Which solvable potential comes closest to a Gaussian shell?

In the continuum in three dimensions, H = −∇² + V(r) (ħ = 1, mass ½), with V(r) = −10e^(−(r − 5)²). With n radial nodes, bound the levels (n = 0, ℓ = 0), (n = 0, ℓ = 2) and (n = 1, ℓ = 1) by pointwise comparison with solvable potentials. Errors, in brackets, are relative to the binding energy.

Bounds are rounded outwards (lower ones down, upper ones up). Errors and the gap come from the printed numbers.

Let U be V plus the centrifugal term. If U − W ≥ c everywhere, min–max puts each level above c plus W's level, and U − W ≤ c puts it below. Each c is proved in interval arithmetic, for rounded parameters. Only some of the forms tried are listed. On each side the last is the best, leaving aside any that barely improves on a simpler one. Errors are measured from the middle of the node count's interval.

For n = 0, ℓ = 0, U = −10e^(−(r − 5)²), and a validated node count gives −7.216 < E < −7.215.
- The Coulomb form, W = s(s − 1)/r² − b/r, has the level −b²/(2n + 2s)². With s = 1 and b = 0.395: W = −0.395/r and U − W ≥ −9.922, tightest at r ≈ 5.0. Adding −(0.395/2)² ≈ −0.039 gives E ≥ −9.97 (38%).
- The Morse form, W = α²b²(e^(−2α(r − s)) − 2e^(−α(r − s))), has the level −α²(b − n − ½)² if b > n + ½, on the whole line, which only lowers it. With α = 0.14, s = 4.95 and b = 22.5: W = 9.9225[e^(−0.28(r − 4.95)) − 2e^(−0.14(r − 4.95))] and U − W ≥ −0.078, tightest at r ≈ 0, 5.0 and ∞. Adding −(0.14·22)² ≈ −9.486 gives E ≥ −9.57 (33%).
- From below, the search found no gain from moving s away from 1 in the Coulomb form.
- Kratzer, with s = 64 and b = 1643: W = 4032/r² − 1643/r and U − W ≤ 158.218, tightest at r ≈ 4.5 and 5.9. Adding −(1643/128)² ≈ −164.761 gives E ≤ −6.54 (9.4%).
- The pseudoharmonic form, W = s(s − 1)/r² + b²r², has the level b(4n + 2s + 1). With s = 37.5 and b = 1.49: W = 1368.75/r² + 2.2201r² and U − W ≤ −120.143, tightest at r ≈ 4.7. Adding 1.49·76 ≈ 113.240 gives E ≤ −6.90 (4.4%).
- The trigonometric Rosen–Morse form, W = s(s − 1)α²/sin²(αr) − bα cot(αr), has the level −b²/(2n + 2s)² + α²(n + s)² inside a wall at π/α. With α = 0.3, s = 32.1 and b = 43.1: W = 89.8479/sin²(0.3r) − 12.93 cot(0.3r) and U − W ≤ −99.217, tightest at r ≈ 4.6 and 5.4. Adding 9.63² − (43.1/64.2)² ≈ 92.286 gives E ≤ −6.93 (4.0%).
The gap is 37%. This is how far the two best curves lie from U:
r | 4 | 4.5 | 5 | 5.5 | 6
probability inside r | 2% | 13% | 50% | 87% | 98%
Morse, below | 6.12 | 2.17 | 0.00002 | 2.16 | 6.14
trigonometric Rosen–Morse, above | 2.86 | 0.04 | 0.17 | 0.01 | 2.22

For n = 0, ℓ = 2, U = −10e^(−(r − 5)²) + 6/r², and a validated node count gives −6.970 < E < −6.969.
- Coulomb, with s = 3 and b = 3.55: W = 6/r² − 3.55/r and U − W ≥ −9.291, tightest at r ≈ 5.0. Adding −(3.55/6)² ≈ −0.350 gives E ≥ −9.65 (38%).
- Morse, with α = 0.21, s = 4.91 and b = 14.8: W = 9.659664[e^(−0.42(r − 4.91)) − 2e^(−0.21(r − 4.91))] and U − W ≥ −0.105, tightest at r ≈ 1.0, 5.0 and ∞. Adding −(0.21·14.3)² ≈ −9.018 gives E ≥ −9.13 (31%).
- Kratzer, with s = 72 and b = 2063: W = 5112/r² − 2063/r and U − W ≤ 198.667, tightest at r ≈ 4.6 and 5.7. Adding −(2063/144)² ≈ −205.245 gives E ≤ −6.57 (5.7%).
- Pseudoharmonic, with s = 37.7 and b = 1.49: W = 1383.59/r² + 2.2201r² and U − W ≤ −120.485, tightest at r ≈ 5.5. Adding 1.49·76.4 ≈ 113.836 gives E ≤ −6.64 (4.7%).
- Trigonometric Rosen–Morse, with α = 0.3, s = 32.1 and b = 42.1: W = 89.8479/sin²(0.3r) − 12.63 cot(0.3r) and U − W ≤ −98.996, tightest at r ≈ 4.6 and 5.4. Adding 9.63² − (42.1/64.2)² ≈ 92.307 gives E ≤ −6.68 (4.2%).

For n = 1, ℓ = 1, U = −10e^(−(r − 5)²) + 2/r², and a validated node count gives −2.454 < E < −2.453.
- Morse, with α = 0.21, s = 4.43 and b = 15: W = 9.9225[e^(−0.42(r − 4.43)) − 2e^(−0.21(r − 4.43))] and U − W ≥ −0.129, tightest at r ≈ 0.72, 5.0 and ∞. Adding −(0.21·13.5)² ≈ −8.037 gives E ≥ −8.17 (233%).
- Kratzer, with s = 58.3 and b = 1370: W = 3340.59/r² − 1370/r and U − W ≤ 131.955, tightest at r ≈ 4.4 and 6.0. Adding −(1370/118.6)² ≈ −133.436 gives E ≤ −1.48 (40%).
- Pseudoharmonic, with s = 27 and b = 1.09: W = 702/r² + 1.1881r² and U − W ≤ −65.888, tightest at r ≈ 4.2 and 6.0. Adding 1.09·59 ≈ 64.310 gives E ≤ −1.57 (36%).

By these comparisons, the step from (n = 0, ℓ = 2) up to (n = 1, ℓ = 1) is between −1.5 and 7.6, which leaves their order open.